Is there a gap in a four-state chain with the move 10 ↔ 23 ↔ 32?

Each site of an infinite chain has the states |0⟩, |1⟩, |2⟩, |3⟩, and H = Σhᵢ, where hᵢ acts on 2 consecutive sites as P₁ + P₂, with orthogonal projectors on
P₁: |10⟩ − |23⟩ + |32⟩
P₂: the span of |00⟩, |13⟩, |31⟩
Bound Δ, the infimum of the positive spectrum over all finite defects and domain walls between zero-energy states.

All bounds are rounded outwards (lower ones down, upper ones up).

The moves conserve the counts N(1) + N(2) and N(1) + N(3). Up to period 3, the repeating patterns on which no term acts are 1, 2, 3, 02, 03, 12, 012, 022, 033, 112 and 122.

On 3 sites, h₁+h₂ splits the strings on which it acts into connected classes:
000 (and 2 more with this spectrum): 2
001 (and 13 more with this spectrum): 1
010 023 032: [[1,−1,1], [−1,1,−1], [1,−1,1]]/3, eigenvalues 0 (×2), 1
100 230 320 (and 2 more with this spectrum): [[4,−1,1], [−1,1,−1], [1,−1,1]]/3, characteristic polynomial x(3x² − 6x + 2), eigenvalues 0, (3 − √3)/3, (3 + √3)/3
102 210 223 232 322: [[1,0,0,−1,1], [0,1,−1,1,0], [0,−1,1,−1,0], [−1,1,−1,2,−1], [1,0,0,−1,1]]/3, eigenvalues 0 (×3), 2/3, 4/3
103 233 310 323 332: [[1,−1,0,1,0], [−1,1,0,−1,0], [0,0,4,−1,1], [1,−1,−1,2,−1], [0,0,1,−1,1]]/3, eigenvalues 0 (×2), 1/3, 1, 5/3

Lower bounds. Let εₘ be the least nonzero level of m consecutive terms with open ends. Terms more than 1 apart commute, so their products are ≥ 0, and ‖h‖ ≤ 1. Squaring the block and adding its translates, as Knabe did, then gives Δ ≥ (mεₘ − 1)/(m − 1), which no length below makes positive. A semidefinite program also looks for a γ for which H² − γH splits into positive m-term pieces and positive distant products, so Δ ≥ γ.
m | largest matrix | εₘ ≥ | in the class of | unknowns in the program | γ | seconds
2 | 5 | 1/3 | 103 | 4 | fails (≈ −0.26) | 0.04
3 | 13 | 0.1835 | 1033 | 36 | fails (≈ −0.063) | 0.08
4 | 25 | 0.1057 | 10103 | 264 | fails (≈ −0.034) | 0.4
5 | 63 | 0.0687 | 101031 | – | not run | 0.5

Upper bounds. H maps a finite defect in such patterns only to other shapes and positions of it, and any positive level among these is at least Δ (z is the Bloch phase per step, tried at ±1). A search of hundreds of defects for low levels gave these examples:
- …222 3 222… and …222 10 222… form a closed class, which travels in steps of 1. On it 3H = [[2−z−z⁻¹,−1+z⁻¹], [−1+z,1]]. At z = 1 there is 1 zero mode, and the next level is 1/3.
- …111 0 111…, …111 23 111… and …111 32 111… form a closed class, which stays in place. On it 3H = [[1,−1,1], [−1,4,−1], [1,−1,4]]. Here the lowest level is (3 − √6)/3 ≤ 0.1836.
- …333 2 333… and …333 10 333… form a closed class, which travels in steps of 1. On it 3H = [[2−z−z⁻¹,1−z⁻¹], [1−z,4]]. Its rank is 1 at z = 1, with null vector (1, 0), but 2 at z = −1. So a band rises continuously from zero, as about 0.25 times the squared change in wave number.

Hence Δ = 0, and no block of any length could give a positive bound.